Onsager's bound for 12 line charges in a round harmonic trap

12 classical line charges (or point vortices) move in a plane: 2 of kind A (charge q = 2, stiffness s = 1) and 10 of kind B (charge q = 1, stiffness s = 4). A pair at distance r has the energy −qq′ ln r, and the trap gives each particle qsρ²/2, where ρ is its distance from the centre. A charge 4 of the same sign is fixed at the centre. Enclose the lowest energy E₀.

Bounds are rounded outwards (lower ones down, upper ones up). Percentage gaps come from the printed bounds.

Onsager's idea is to smear each charge over a disc of radius a. By Newton's theorem that can only lower the repulsions, and it adds the self-energy q²(1/8 − ½ ln a). The result is a charged fluid, whose energy is convex in its density, so it can't lie below the fluid's equilibrium.

The fluid. A layer that encloses the charge y balances at ρ² = y/s, and adds (y/2)(1 − ln(y/s)) per unit charge, whose integral is y²(3/8 − ¼ ln(y/s)). Stiffer kinds lie inside, with empty gaps between them.
kind | y | ρ | energy
B | 4 to 14 | 1 to 1.871 | 6.11
A | 14 to 18 | 3.742 to 4.243 | −56.81
The total is −50.70.

Smearing also raises a particle's trap energy by (1/4)qsa². The two costs are least at a² = q/s, when the disc has the fluid's density, and then total q²(3/8 − ½ ln a). The table uses the unrounded a.
kind | a | cost each | cost in all
A | 1.4142 | 0.80685 | 1.61
B | 0.5 | 0.72157 | 7.22
Subtracting 8.83 gives E₀ ≥ −59.53.

The best of 300 numerical descents gives −59.53 ≤ E₀ ≤ −55.25. Its particles lie at these ρ:
kind | fluid | crystal | 2a | median distance to the nearest particle of any kind
A | 3.74–4.24 | 2 at 3.85 | 2.83 | 2.60
B | 1.00–1.87 | 10 at 1.39–1.53 | 1.00 | 0.85

Overlapping discs account for 0.2% of the gap (uncertified, from unrounded values): 8 BB pairs within 1.00, the closest at 0.85. The rest is the smeared crystal's energy above the fluid's. Relative to Σq² = 18, the gap is 24%. Other shapes, each at its best size, do no better:
smearing | lower bound | gap
hollow rings | −60.40 | 29%
Gaussian clouds | −59.87 | 26%
discs of one radius, 0.64 | −61.47 | 35%